Exactly solvable pieces for the mixed-spin (1, 1/2) Heisenberg model on a bond-depleted face-centred cubic lattice, J = (1, 1/4, 2/3, 1)

Spins 1 (A and B sites) and 1/2 (C and D sites) sit on an infinite face-centred cubic lattice with 1/3 of its bonds removed. Its 3D cell has four sites (A, B, C, D), and C(−1,0,0) is C shifted by (−1,0,0) cells. Each cell's 16 bonds form four symmetry classes:
class 1, J₁ = 1: B–C, B–C(−1,0,0), B–C(0,0,1), B–C(0,−1,1) (making a connected net)
class 2, J₂ = 1/4: A–D, A–D(0,−1,0), A–D(0,0,−1), A–D(−1,0,−1) (making a connected net)
class 3, J₃ = 2/3: A–C, A–C(0,1,0), A–C(0,0,1), A–C(1,0,1) (making a connected net)
class 4, J₄ = 1: A–B, A–B(1,0,0), A–B(0,1,0), A–B(1,1,0) (making sheets)
H = Σ J Sᵢ·Sⱼ counts each bond once, with ħ = 1. Bound the ground-state energy per site, e.

Decimal bounds are rounded outwards (lower ones down, upper ones up). Gaps and percentages come from the printed numbers.

Let cₖ be the mean of ⟨S·S⟩ over class k. The classes have 1, 1, 1 and 1 bonds per site, so e = c₁ + (1/4)c₂ + (2/3)c₃ + c₄. An operator inequality on a small piece, averaged over its symmetry copies, constrains c₁, c₂, c₃ and c₄ in any state. Minimizing e under such constraints gives a lower bound. A piece's sites are numbered as listed, and a sum of spins shares its letter with its quantum number.

Single bonds allow −1 ≤ c₁, c₂, c₃ ≤ 1/2 for spins 1/2 and 1 and −2 ≤ c₄ ≤ 1 for spins 1 and 1, so e ≥ −47/12, with the optimum c = (−1, −1, −1, −2).

Stars.
(a) On the eight-arm star {A, C, C(0,1,0), C(0,0,1), C(1,0,1), B, B(1,0,0), B(0,1,0), B(1,1,0)}, K = S₂+…+S₉ and T = S₁+K give S₁·K = (1/2)T(T+1) − (1/2)K(K+1) − 1, with minimum −7 at (K, T) = (6, 5) (next −6 at (5, 4), then −5 at (4, 3)). Its bonds 1–2, 1–3, 1–4, 1–5 (class 3) and 1–6, 1–7, 1–8, 1–9 (class 4) give 4c₃ + 4c₄ ≥ −7, which the last optimum's −12 violates.
(b) The eight-arm star {B, C, C(−1,0,0), C(0,0,1), C(0,−1,1), A, A(−1,0,0), A(0,−1,0), A(−1,−1,0)} has the levels of (a). Its bonds 1–2, 1–3, 1–4, 1–5 (class 1) and 1–6, 1–7, 1–8, 1–9 (class 4) give 4c₁ + 4c₄ ≥ −7, which the last optimum's −12 violates.
(c) On the eight-arm star {C, A, B, A(0,−1,0), A(0,0,−1), B(1,0,0), B(0,0,−1), A(−1,0,−1), B(0,1,−1)}, K = S₂+…+S₉ and T = S₁+K give S₁·K = (1/2)T(T+1) − (1/2)K(K+1) − 3/8, with minimum −9/2 at (K, T) = (8, 15/2) (next −4 at (7, 13/2), then −7/2 at (6, 11/2)). Its bonds 1–3, 1–6, 1–7, 1–9 (class 1) and 1–2, 1–4, 1–5, 1–8 (class 3) give 4c₁ + 4c₃ ≥ −9/2, which the last optimum's −8 violates.
(d) On the twelve-arm star {A, C, D, C(0,1,0), C(0,0,1), D(0,−1,0), D(0,0,−1), C(1,0,1), D(−1,0,−1), B, B(1,0,0), B(0,1,0), B(1,1,0)}, K = S₂+…+S₁₃ and T = S₁+K give S₁·K = (1/2)T(T+1) − (1/2)K(K+1) − 1, with minimum −9 at (K, T) = (8, 7) (next −8 at (7, 6), then −7 at (6, 5)). Its four class-2, four class-3 and four class-4 bonds give 4c₂ + 4c₃ + 4c₄ ≥ −9, which the last optimum's −16 violates.
By (a), (b), (c) and (d), e = (1/48)(4c₃ + 4c₄) + (1/6)(4c₁ + 4c₄) + (1/12)(4c₁ + 4c₃) + (1/16)(4c₂ + 4c₃ + 4c₄) ≥ −7/48 − 7/6 − 3/8 − 9/16 = −9/4, now at c = (−9/16, −1/2, −9/16, −19/16).

Simplices.
(e) On the triangle {C, A, B}, T = S₁+S₂+S₃ gives S₁·S₂ + S₁·S₃ + S₂·S₃ = (1/2)T(T+1) − 19/8, with minimum −2 at T = 1/2 (next −1/2 at 3/2, then 2 at 5/2). Its bonds 1–3 (class 1), 1–2 (class 3) and 2–3 (class 4) give c₁ + c₃ + c₄ ≥ −2, which the last optimum's −37/16 violates.
The new optimum also rests on a piece of an earlier kind.
(f) On the four-arm star {D, A, A(0,1,0), A(0,0,1), A(1,0,1)}, K = S₂+S₃+S₄+S₅ and T = S₁+K give S₁·K = (1/2)T(T+1) − (1/2)K(K+1) − 3/8, with minimum −5/2 at (K, T) = (4, 7/2) (next −2 at (3, 5/2), then −3/2 at (2, 3/2)). Its four bonds of class 2 give 4c₂ ≥ −5/2, which the last optimum's −2 satisfies.
By (f), (b) and (e), e = (1/16)(4c₂) + (1/12)(4c₁ + 4c₄) + (2/3)(c₁ + c₃ + c₄) ≥ −5/32 − 7/12 − 4/3 = −199/96, now at c = (−5/8, −5/8, −1/4, −9/8).

Complete multipartite pieces.
(g) On the square pyramid {C, A, A(0,−1,0), B, B(1,0,0)}, K = S₂+S₃, L = S₄+S₅ and T = S₁+K+L give S₁·K + S₁·L + K·L = (1/2)T(T+1) − (1/2)L(L+1) − (1/2)K(K+1) − 3/8, with minimum −6 at (K, L, T) = (2, 2, 1/2) (next −9/2 at (2, 2, 3/2)). Its bonds 1–4, 1–5 (class 1), 1–2, 1–3 (class 3) and 2–4, 2–5, 3–4, 3–5 (class 4) give 2c₁ + 2c₃ + 4c₄ ≥ −6, which the last optimum's −25/4 violates.
The new optimum also rests on a piece of an earlier kind.
(h) The four-arm star {C, B, B(1,0,0), B(0,0,−1), B(0,1,−1)} has the levels of (f). Its four bonds of class 1 give 4c₁ ≥ −5/2, which the last optimum's −5/2 just meets.
By (f), (h), (e) and (g), e = (1/16)(4c₂) + (1/12)(4c₁) + (1/3)(c₁ + c₃ + c₄) + (1/6)(2c₁ + 2c₃ + 4c₄) ≥ −5/32 − 5/24 − 2/3 − 1 = −65/32, now at c = (−5/8, −5/8, −3/8, −1).

Pieces with weighted inner bonds.
(i) On the four-triangle windmill {B, C, A, C(−1,0,0), A(−1,−1,0), C(0,0,1), A(−1,0,0), C(0,−1,1), A(0,−1,0)}, K = S₂+S₃, L = S₄+S₅, M = S₆+S₇, N = S₈+S₉, P = K+L+M+N and T = S₁+P give 3S₁·P + 2S₈·S₉ + 2S₆·S₇ + 2S₄·S₅ + 2S₂·S₃ = (3/2)T(T+1) − (3/2)P(P+1) + N(N+1) + M(M+1) + L(L+1) + K(K+1) − 14, with minimum −17 at (K, L, M, N, P, T) = (1/2, 1/2, 1/2, 1/2, 2, 1), (1/2, 1/2, 1/2, 3/2, 3, 2), (1/2, 1/2, 3/2, 3/2, 4, 3), (1/2, 3/2, 3/2, 3/2, 5, 4) and (3/2, 3/2, 3/2, 3/2, 6, 5) (next −14), up to swapping like groups of sites. Its four class-1, four class-3 and four class-4 bonds, counted with their weights, give 12c₁ + 8c₃ + 12c₄ ≥ −17, which the last optimum's −45/2 violates.
By (f) and (i), e = (1/16)(4c₂) + (1/12)(12c₁ + 8c₃ + 12c₄) ≥ −5/32 − 17/12 = −151/96, now at c = (−5/8, −5/8, 1/32, −13/16).

Trial states give upper bounds.
Put B and D down and A and C up in every cell. Then 4 of 4, 4 of 4, 0 of 4 and 4 of 4 bonds are antiparallel, so c = (−1/2, −1/2, 1/2, −1) and e ≤ −31/24 < −1.2916.
On each antiparallel bond, with i up and j down, now apply exp(−2iθ SˣᵢSʸⱼ), and write s = sin θ, u = cos θ. These gates commute, and a partner of spin S shortens a site's mean spin by u^(2S). Summing 2S over a site's partners gives m = 12 (A, B) and 8 (C, D). With g = uᵐ⁻¹, a gated bond's ⟨S·S⟩ is multiplied by gᵢgⱼ + s(gᵢ + gⱼ), and any other's by u^(2S) for each partner that its ends don't share:
  c₁ = −(1/2)u¹⁸ − (1/2)su⁷ − (1/2)su¹¹
  c₂ = −(1/2)u¹⁸ − (1/2)su⁷ − (1/2)su¹¹
  c₃ = (1/2)u¹²
  c₄ = −u²² − 2su¹¹
At s = 0.1, c ≈ (−0.5523, −0.5523, 0.4707, −1.0846) and e ≤ −1.4611.

Each row keeps the pieces above it, except in the last column. Gaps run from the exact fractions above to the −1.4611 of the gated state, relative to its magnitude.
pieces added | inequalities kept for these pieces (the strongest for each left side) | e ≥ | gap | e ≥ from these and single bonds
single bonds | 8 | −3.9167 | 168% | −3.9167
stars | 33 | −2.2500 | 54% | −2.2500
simplices | 1 | −2.0730 | 42% | −2.4167
complete multipartite pieces | 12 | −2.0313 | 39% | −2.3334
pieces with weighted inner bonds | 100 | −1.5730 | 7.7% | −1.6667
The last column also rests on:
  2c₁ + 2c₃ ≥ −3, from equal weights on the square {C, C(0,0,1), A, B} (opposite corners first)
  for simplices, e = (1/4)c₂ + (1/3)(−c₃) + (c₁ + c₃ + c₄) ≥ −1/4 − 1/6 − 2 = −29/12
  for complete multipartite pieces, e = (1/3)c₁ + (1/4)c₂ + (1/12)(2c₁ + 2c₃) + (1/4)(2c₁ + 2c₃ + 4c₄) ≥ −1/3 − 1/4 − 1/4 − 3/2 = −7/3
  for pieces with weighted inner bonds, e = (1/4)c₂ + (1/12)(12c₁ + 8c₃ + 12c₄) ≥ −1/4 − 17/12 = −5/3
Of the inequalities kept in all rows together, 136 aren't printed above, as no bound in the table needs them.

So −1.5730 ≤ e ≤ −1.4611. The gated state leaves slack 0.2908 in (f) and 1.1228 in (i). Multiplied by 1/16 and 1/12, that is 16% and 84% of the gap of 0.1119. With e ≤ −1.4611, single bonds and the lettered inequalities force −0.625 ≤ c₁ ≤ 0.371; −0.625 ≤ c₂ ≤ −0.177; −1.862 ≤ c₄ ≤ −0.346.